Critical couplings of the tail 1/r⁸ with interior 5 − 4r² in two dimensions, from Birman–Schwinger traces

In the continuum in two dimensions, H = −∇² − g v(r) (ħ = 1, mass ½), with v(r) = 5 − 4r² for r < 1 and v(r) = 1/r⁸ beyond. Bound states with |m| = 1 appear at couplings g₁ < g₂ < …. Bound the first two from the sums Tₙ = Σⱼ gⱼ⁻ⁿ, then repeat for |m| = 2 and for |m| = 3.

Bounds are rounded outwards (lower ones down, upper ones up). Percentages come from the printed numbers.

At zero energy and r < 1 the radial function is r f, with f″ + 3f′/r = −g v f and f(0) = 1, and for r > 1 the decaying radial function is h/r, with h″ − h′/r = −g v h and h(∞) = 1. They match when the Jost function D(g) = f h + (f′h − f h′)/2, at r = 1, vanishes. In f = Σ(−g)ⁿfₙ and h = Σ(−g)ⁿhₙ, each order multiplies by v and then turns r^p into r^(p+2)/((p + 2)(p + 4)) inside, and r^(−p) into r^(2−p)/((p − 2)p) outside. With D = Σ(−g)ⁿdₙ:

f₁ = 5r²/8 − r⁴/6 and h₁ = 1/(48r⁶), so at r = 1, f₁ = 11/24, f₁′ = 7/12, h₁′ = −1/8
d₁ = 3/4 + 1/12 = 5/6 ≈ 0.8333333
f₂ = 25r⁴/192 − 5r⁶/72 + r⁸/120 and h₂ = 1/(8064r¹²), so at r = 1, f₂ = 199/2880, f₂′ = 41/240, h₂′ = −1/672
d₂ = 89/576 + 17/384 + 1/1152 = 115/576 ≈ 0.1996528
f₃ = 125r⁶/9216 − 25r⁸/2304 + 23r¹⁰/8640 − r¹²/5040 and h₃ = 1/(2903040r¹⁸), so at r = 1, f₃ = 5009/967680, f₃′ = 9103/483840, h₃′ = −1/161280
d₃ = 7/480 + 521/69120 + 1/2304 + 1/290304 = 4093/181440 ≈ 0.02255842
d₄ = 289685/195084288, d₅ ≈ 0.00006406592, d₆ ≈ 1.953228×10⁻⁶

Decimals are shown rounded, and later steps use unrounded values. D is the determinant Π(1 − g/gⱼ) of a positive kernel, so T₁ = d₁, T₂ = d₁T₁ − 2d₂, and so on by Newton's identities:

T₂ = 25/36 − 115/288 = 85/288 ≈ 0.29513889
T₃ = 425/1728 − 575/3456 + 4093/60480 = 1979/13440 ≈ 0.14724702
T₄ = 1979/16128 − 9775/165888 + 4093/217728 − 289685/48771072 = 1245931/16257024 ≈ 0.076639550
T₅ ≈ 0.040208776, T₆ ≈ 0.021131085

Positivity means Tₙ^(−1/n) < g₁ < Tₙ₋₁/Tₙ. By Bonferroni's inequalities, the first zero of D cut off at order n is a lower bound for odd n and an upper one for even n. A validated node count gives 1.9019095 < g₁ < 1.9019096, and brackets give each printed bound's relative error, from the middle of that interval.

n | Tₙ^(−1/n) | Tₙ₋₁/Tₙ | zero at order n
1 | 1.20 (37%) | none | 1.20 (37%)
2 | 1.840 (3.3%) | 2.83 (49%) | none
3 | 1.8937 (0.43%) | 2.01 (5.7%) | 1.846 (2.9%)
4 | 1.9005 (0.074%) | 1.922 (1.1%) | 1.9074 (0.29%)
5 | 1.90167 (0.013%) | 1.9061 (0.22%) | 1.90159 (0.017%)
6 | 1.901865 (0.0023%) | 1.90283 (0.048%) | 1.901924 (0.00076%)

Four traces also define a 2×2 Ritz problem, (T₁ − gT₂)(T₃ − gT₄) = (T₂ − gT₃)², or g² − 21.76559g + 37.96706 = 0. Its roots G₁ ≈ 1.9124 and G₂ ≈ 19.853 give g₁ ≤ 1.913, 1.8 times closer than T₃/T₄, and g₂ ≤ 19.9. Taking G₂⁻⁴ ≈ 6.44×10⁻⁶ out of T₄ raises that trace's bound from 1.900582 to g₁ ≥ 1.900622, which removes 3.0% of its error. Taking G₁⁻² ≈ 0.27343 out of T₂ gives g₂ ≥ 6.78, which is 19% below the node count's g₂ ≈ 8.3523.

For |m| = 2, the divisors are (p + 2)(p + 6) and (p − 2)(p + 2), and D = f h + (f′h − f h′)/4:
f₁ = 5r²/12 − r⁴/8 and h₁ = 1/(60r⁶), so at r = 1, f₁ = 7/24, f₁′ = 1/3, h₁′ = −1/10
d₁ = 3/8 + 1/24 = 5/12 ≈ 0.4166667
f₂ = 25r⁴/384 − 11r⁶/288 + r⁸/192 and h₂ = 1/(11520r¹²), so at r = 1, f₂ = 37/1152, f₂′ = 7/96, h₂′ = −1/960
d₂ = 29/576 + 13/960 + 1/2880 = 37/576 ≈ 0.06423611
f₃ = 25r⁶/4608 − 65r⁸/13824 + 103r¹⁰/80640 − r¹²/9216 and h₃ = 1/(4561920r¹⁸), so at r = 1, f₃ = 1831/967680, f₃′ = 155/24192, h₃′ = −1/253440
d₃ = 161/46080 + 227/138240 + 1/9216 + 1/829440 = 4351/829440 ≈ 0.005245708
d₄ = 35785/134120448
T₂ = 25/144 − 37/288 = 13/288 ≈ 0.04513889
T₃ = 65/3456 − 185/6912 + 4351/276480 = 239/30720 ≈ 0.007779948
T₄ = 239/73728 − 481/165888 + 4351/1990656 − 35785/33530112 = 65297/44706816 ≈ 0.001460560
Then g² − 47.66033g + 222.9665 = 0, so 5.115 ≤ g₁ ≤ 5.26 and, from T₂, 10.5 ≤ g₂ ≤ 42.5.

For |m| = 3, the divisors are (p + 2)(p + 8) and (p − 2)(p + 4), and D = f h + (f′h − f h′)/6:
f₁ = 5r²/16 − r⁴/10 and h₁ = 1/(72r⁶), so at r = 1, f₁ = 17/80, f₁′ = 9/40, h₁′ = −1/12
d₁ = 1/4 + 1/36 = 5/18 ≈ 0.2777778
f₂ = 5r⁴/128 − 7r⁶/288 + r⁸/280 and h₂ = 1/(15552r¹²), so at r = 1, f₂ = 739/40320, f₂′ = 131/3360, h₂′ = −1/1296
d₂ = 143/5760 + 37/5760 + 1/5184 = 163/5184 ≈ 0.03144290
f₃ = 25r⁶/9216 − 5r⁸/2016 + 29r¹⁰/40320 − r¹²/15120 and h₃ = 1/(6718464r¹⁸), so at r = 1, f₃ = 857/967680, f₃′ = 457/161280, h₃′ = −1/373248
d₃ = 73/53760 + 29/48384 + 1/23040 + 1/1679616 = 117647/58786560 ≈ 0.002001257
d₄ ≈ 0.00008259515
T₂ = 25/324 − 163/2592 = 37/2592 ≈ 0.01427469
T₃ = 185/46656 − 815/93312 + 117647/19595520 = 24197/19595520 ≈ 0.001234823
T₄ ≈ 0.00034300641 − 0.00044883771 + 0.00055590465 − 0.00033038061 ≈ 0.0001196927
Then g² − 84.99569g + 757.6060 = 0, so 9.56 ≤ g₁ ≤ 10.12 and, from T₃, 15.4 ≤ g₂ ≤ 74.9.

In these two cases node counts give g₁ ≈ 5.1387 and 9.6715, and g₂ ≈ 14.228 and 21.391, so g₂/g₁ goes from 4.39 to 2.77 and 2.21. Bargmann's 1/T₁ now falls short of g₁ by 53% and 63%, and T₂^(−1/2) by 8.4% and 13%. These intervals don't order the second |m| = 1 level and the first |m| = 3 level, which the node count puts at g ≈ 8.3523 and 9.6715.